Ground-state bootstrap of a double well coupled to a harmonic mode

On the whole of ℝ², with ħ = 1, H = p_x² + 0.5p_y² + V and
  V = (x² − 3)² − x + 0.5(y − x²/4)².
Bound the ground energy E₀ on both sides.

Bounds, including derived ones, are rounded outwards (lower ones down, upper ones up). Widths, growth factors and percentages come from the printed numbers, and keep two significant digits.

Expanded, V = 1.03125x⁴ − 0.25x²y − 6x² + 0.5y² − x + 9. The partial derivatives of V are
  V_x = 4.125x³ − 0.5xy − 12x − 1
  V_y = −0.25x² + y
Stationarity, ⟨[H, O]⟩ = 0, gives
  O = xp_x: ⟨p_x²⟩ = (33⟨x⁴⟩ − 4⟨x²y⟩ − 96⟨x²⟩ − 8⟨x⟩)/16
  O = yp_y: ⟨p_y²⟩ = −0.25⟨x²y⟩ + ⟨y²⟩
  O = p_x: 4.125⟨x³⟩ − 0.5⟨xy⟩ − 12⟨x⟩ − 1 = 0
  O = p_y: −0.25⟨x²⟩ + ⟨y⟩ = 0
So E₀ = ⟨ε⟩, with ε = 3.09375x⁴ − 0.625x²y − 12x² + y² − 1.5x + 9.

Every state has ⟨O†O⟩ ≥ 0, and the ground state also has ⟨O†[H, O]⟩ ≥ 0, as O cannot lower its energy. For O = ∂_x + W, with a polynomial W, these are ⟨P⟩ ≥ 0 and ⟨N⟩ ≥ 0, where
  P = 0.5xV_x + W² − W_x, N = ½V_xx − 2WV_x + W_x² + 0.5W_y², and likewise in the other variables, with their own ⟨p²⟩ from above as the first term of P.

From below:
  O = ∂_x − 1.4 + 0.1x + 0.5x²: P₁ = 2.3125x⁴ + 0.1x³ − 0.25x²y − 7.39x² − 1.78x + 1.86
  O = ∂_y + 0.9y − 0.2x²: P₂ = 0.04x⁴ − 0.61x²y + 1.81y² − 0.9
  ε − P₁ − 0.5P₂ = 0.76125x⁴ − 0.1x³ − 0.07x²y − 4.61x² + 0.095y² + 0.28x + 7.59
This equals 0.36 + vᵀGv, where the positive pivots of G's Gaussian elimination show that it is a sum of squares:
  v = (y, x², x, 1), G = [0.095, −0.035, 0, 0; −0.035, 0.76125, −0.05, −2.31; 0, −0.05, 0.01, 0.14; 0, −2.31, 0.14, 7.23], pivots ≈ 0.095, 0.75, 0.0067, 0.069
Hence E₀ ≥ 0.36.

From above:
  O = ∂_x + 0.9x: N₃ = −7.425x⁴ + 0.9x²y + 27.7875x² + 1.8x − 0.25y − 5.19
  O = ∂_y + y: N₄ = 0.5x²y − 2y² + 1
  −ε − 0.423N₃ − 0.532N₄ + 0.046V_x − 0.151V_y = 0.047025x⁴ + 0.18975x³ − 0.0217x²y + 0.2836375x² − 0.023xy + 0.064y² + 0.1866x − 0.04525y − 7.38263
This equals −7.6 + vᵀGv:
  v = (y, x², x, 1), G = [0.064, −0.01085, −0.0115, −0.022625; −0.01085, 0.047025, 0.094875, 0.03; −0.0115, 0.094875, 0.2236375, 0.0933; −0.022625, 0.03, 0.0933, 0.21737], pivots ≈ 0.064, 0.045, 0.030, 0.15
Hence E₀ ≤ 7.6.

Give weight 1 to x and weight 2 to y and each momentum. Both conditions, for all O up to a total weight, and stationarity, for products of two such O, form a semidefinite program in the moments. Its least and greatest ⟨H⟩ bound E₀, and its duals are checked exactly. The width between the bounds is relative to the zero-point energy, E₀ − min V ≈ 3.96.

constraints | free moments | lower | upper | width | seconds
⟨V⟩ with position moments only | 8 | −1.7525 | none | — | 0.01
weight 2, without ⟨O†[H, O]⟩ ≥ 0 | 6 | 0.56 | none | — | 0.02
weight 2 (6 operators) | 7 | 0.56 | 7.36 | 1.7 | 0.04
weight 3 (10 operators) | 15 | 2.107 | 6.97 | 1.2 | 0.06
weight 4 (20 operators) | 24 | 2.207502 | 5.36 | 0.80 | 0.2
weight 5 (30 operators) | 42 | 2.2075609 | 2.225 | 0.0044 | 0.7
weight 6 (50 operators) | 55 | 2.20756323 | 2.20756325 | 5.1×10⁻⁹ | 3

Trial states give E₀ ≤ 2.2144 (Hartree product) and E₀ ≤ 2.20756324 (60 oscillator states a variable). The bootstrap's upper bound passes the first at weight 6.

With constraints left out at weight 5, each bound's distance from the opposite end of the best interval, [2.20756323, 2.20756324], grows by the factor in brackets:

restriction | lower | upper
momenta appear in no product | 1.92 (×1.2×10⁵) | 7.20 (×290)
no product of two momenta | 2.207486 (×33) | 5.39 (×180)
no O above weight 2 mixes variables | 2.20743 (×57) | 5.37 (×180)
⟨O†O⟩ only to weight 4 | 2.2075556 (×3.3) | 2.247 (×2.3)
no O of weight 5 acts on y | 2.207536 (×12) | 4.75 (×150)

The same constraints bound other means. The further columns are uncertified.

mean of | certified at weight 5 | a loose optimum at weight 2, without ⟨O†[H, O]⟩ ≥ 0 | Hartree product state
x | [1.619, 1.637] | 0.041 | 1.64
y | [0.70868, 0.70926] | 0.75 | 0.71
x² | [2.8347, 2.8371] | 3.01 | 2.84
y² | [1.01018, 1.01093] | 1.07 | 1.00
xy | [1.166, 1.178] | 0.077 | 1.16
x⁴ | [9.680, 9.693] | 9.08 | 9.69
p_x² | [1.6323, 1.6346] | 0.083 | 1.64

The covariance of x and y is in [0.004, 0.031], so they are correlated. The variance of x is at least 0.154, so the dipole sum rule makes its polarizability at least 2 × 0.154² ≥ 0.047. A Gaussian with variances 0.15 and 0.5, centred at (1.6, 0.71), gives E₀ ≤ 2.2818, above the best upper bound by 1.9% of the zero-point energy.